Three bosons in a lattice of three wells, in one dimension

Three bosons (ħ = m = 1) move in the continuum between hard walls at x = ±3, in the potential v(x) = −0.5 cos(πx). They have the Rydberg-dressed repulsion w(r) = 2/[1 + r⁶]. E is the lowest level, and E′ the second level.

Bounds, including those on one-particle levels, are rounded outwards (lower ones down, upper ones up). Gaps come from the printed numbers.

The lowest one-particle levels are:
orbital | free wavenumber | energy to first order in v | certified at least
1 | (1/6)π | 0.137 + 0 | 0.108
2 | (1/3)π | 0.548 + 0 | 0.503
3 | (1/2)π | 1.234 − 0.250 | 0.977
4 | (2/3)π | 2.193 + 0 | 2.224
Dropping w gives E ≥ 3 × 0.108 = 0.324.

A preliminary trial state gives E ≤ 1.83. Bazley's inequality w ≥ P[P(w + c)⁻¹P]⁻¹P − c holds for any projection P and shift c > 0. If P keeps the orbital products with energy under the cutoff 1.83 + 3c, all others stay at or above 1.83, and a finite matrix gives the bound. Projected singly, the pairs in the orbitals (1,1,1), even or odd under exchange, would trade means for harmonic means:
pair | number | ⟨w⟩ | 1/⟨1/(w + 0.2)⟩ − 0.2
(1,1) even | 3 | 0.964 | 0.293
First order is about 0.324 + 3 × 0.964 ≈ 3.216. The cutoff 2.43 keeps eight states and gives 1.521. The best trial state's main configurations in the first eight orbitals have these uncertified weights.
orbitals | energy | in that matrix's lowest state | in the best trial state
(1,1,1) | 3 × 0.108 = 0.324 | 0.4407 | 0.4137
(1,2,2) | 0.108 + 2 × 0.503 = 1.114 | 0.3171 | 0.2645
(1,1,3) | 2 × 0.108 + 0.977 = 1.193 | 0.1671 | 0.2217
(3,3,3) | 3 × 0.977 = 2.931 | left out | 0.0324
(2,2,3) | 2 × 0.503 + 0.977 = 1.983 | 0.0667 | 0.0314
(1,2,4) | 0.108 + 0.503 + 2.224 = 2.835 | left out | 0.0102
(2,3,4) | 0.503 + 0.977 + 2.224 = 3.704 | left out | 0.0101
all others | – | 0.0084 | 0.0160

Rayleigh–Ritz gives upper bounds, and gaps are relative to w's effect, 1.50.
c | cutoff | states | lower | upper | gap | time
0.2 | 2.43 | 8 | 1.52 | 2.02 | 33% | 40 ms
1 | 4.83 | 21 | 1.800 | 1.836 | 2.4% | 50 ms
3 | 10.83 | 68 | 1.8215 | 1.8307 | 0.61% | 50 ms
7 | 22.83 | 201 | 1.82770 | 1.82850 | 0.053% | 80 ms
15 | 46.83 | 578 | 1.828229 | 1.828291 | 0.0041% | 0.28 s
30 | 91.83 | 1566 | 1.8282725 | 1.8282747 | 0.00015% | 2.5 s
At the fixed cutoff 46.83, c = 0.75 gives 1.827761, c = 7.5 gives 1.828177, c = 15 gives 1.828229 and c = 16.5 gives only the omitted states' 46.83 − 3 × 16.5 = −2.67. Altogether 1.8282725 ≤ E ≤ 1.8282747.

The same method encloses the other states.
state | bound without w | main orbitals and weight | lower | upper | minus E
second level | 0.719 | (1,1,2), 52% | 2.7932177 | 2.7932205 | [0.9649430, 0.9649480]
third level | 1.114 | (1,1,1), 35% | 3.1679754 | 3.1679782 | [1.3397007, 1.3397057]

Other repulsions give:
w | E | E′ − E
0.2/[1 + r⁶] | [0.59156, 0.59157] | [0.41724, 0.41726]
0.5/[1 + r⁶] | [0.91057, 0.91059] | [0.48037, 0.48041]
1/[1 + r⁶] | [1.30237, 1.30240] | [0.62879, 0.62885]
3/[1 + r⁶] | [2.18129, 2.18143] | [1.29002, 1.29034]